The monomer–dimer gas on the face-centred cubic lattice with second neighbours

The infinite face-centred cubic lattice with second neighbours has a site at each integer (r₁,r₂,r₃). Bonds join sites that differ by (1,0,0), (0,1,0), (0,0,1), (1,−1,0), (1,0,−1), (0,1,−1), (1,−1,−1), (1,−1,1) or (1,1,−1). Dimers cover bonds, no two sharing a site, with activity z = 1. Bound the pressure p = lim (ln Z)/N per site.

Bounds are rounded outwards (lower ones down, upper ones up), and the gaps between them come from the printed numbers.

By Heilmann–Lieb the matching polynomial's roots are real, with squares x ≤ 4(18 − 1) = 68. So p is the mean of g(x) = ½ ln(1 + x), whose derivatives alternate in sign. By Godsil, ⟨xᵏ⟩ counts closed walks of length 2k on the tree of self-avoiding paths.

From any site, the paths of 1, 2, … steps number 18, 306, 5082, 83322, and the closed walks of 2, 4, … steps 18, 18² + 18×17 = 630, 18³ + 2×18×306 + 18×17² + 5082 = 27132, then 1295286 and 65768508.
With 20 rings of 3 bonds per cell, the mean first departs from that on the tree of all non-reversing paths at k = 3: 27252 − 6×20 = 27132.

For k = 0, 1, …, the moments mₖ = ⟨xᵏ⟩ begin 1, 18, 630, 27132, 1295286, 65768508, 3479069748. The means of (68 − x)xᵏ begin 50, 594, 15708, 549690, 22310940, 993188796.

A Gauss, Radau or Lobatto rule replaces the spectrum by a few weighted nodes with the same moments up to order K, fixing none, one or both ends of x's range as nodes. The others are the roots of a polynomial that is orthogonal under the weight which vanishes at those ends. The rule integrates a Hermite interpolant of g, whose remainder has one sign, so rules with a node at 0 give lower bounds and the others upper bounds.
K = 1: Lobatto gives (25/34) g(0) + (9/34) g(68), so p ≥ 0.560.
   Gauss gives g(18), so p ≤ 1.473.
K = 2: Radau gives (17/35) g(0) + (18/35) g(35), so p ≥ 0.921.
   Radau gives 0.89095 g(297/25) + (153/1403) g(68) ≈ 1.1385 + 0.2309, so p ≤ 1.370.
K = 3: Lobatto gives 0.4050 g(0) + 0.5405 g(238/9) + (63/1156) g(68) ≈ 0 + 0.895 + 0.115, so p ≥ 1.010.
   Gauss, from the roots of 51x² − 2632x + 15246, gives 0.7037 g(6.649) + 0.2963 g(44.96) ≈ 0.716 + 0.567, so p ≤ 1.283.
K = 4: Radau, from the roots of 2541x² − 172833x + 2219021, gives 0.3194 g(0) + 0.49311 g(17.18) + 0.18745 g(50.84) ≈ 0 + 0.715 + 0.370, so p ≥ 1.085.
   Radau, from the roots of 36047x² − 1512829x + 6647883, gives 0.6225 g(4.987) + 0.3473 g(36.98) + 0.03018 g(68) ≈ 0.557 + 0.632 + 0.064, so p ≤ 1.253.

Gaps are relative to the last row's midpoint, p ≈ 1.17.
K | p ≥ | p ≤ | gap/p
5 | 1.111 | 1.224 | 9.7%
6 | 1.136 | 1.211 | 6.4%
These rules and 6 exact moments took 1 s. The Mayer series begins 9 − 315/2 + 4522 − 647643/4 ≈ −157537, with growing terms. Over a range of z, K = 6 gives:
z | p ≥ | p ≤
1/4 | 0.671 | 0.684
1/2 | 0.895 | 0.930
1 | 1.136 | 1.211
2 | 1.388 | 1.519
4 | 1.646 | 1.844
10 | 1.992 | 2.289

The covered share of the sites is ρ = ⟨zx/(1 + zx)⟩. Its derivatives in x alternate too, and the rules without the top node are Padé approximants. These are the first few.
ρ ≤ 18z/(1 + 18z) ≤ 0.9474
ρ ≥ 18z/(1 + 35z) = 0.5000
ρ ≤ (918z + 15246z²)/(51 + 2632z + 15246z²) ≤ 0.9016
ρ ≥ (45738z + 1510164z²)/(2541 + 172833z + 2219021z²) ≥ 0.6498
K = 6 gives 0.71 ≤ ρ ≤ 0.86. The Bethe approximation, which ignores rings, gives p ≈ 1.1764, and that is not excluded by the bounds. As z → ∞, the upper rule for ½⟨ln x⟩ puts the entropy of close-packed dimers at most 1.1277 per site, where the Brègman–Kahn–Lovász bound ln(18!)/36 is 1.0110.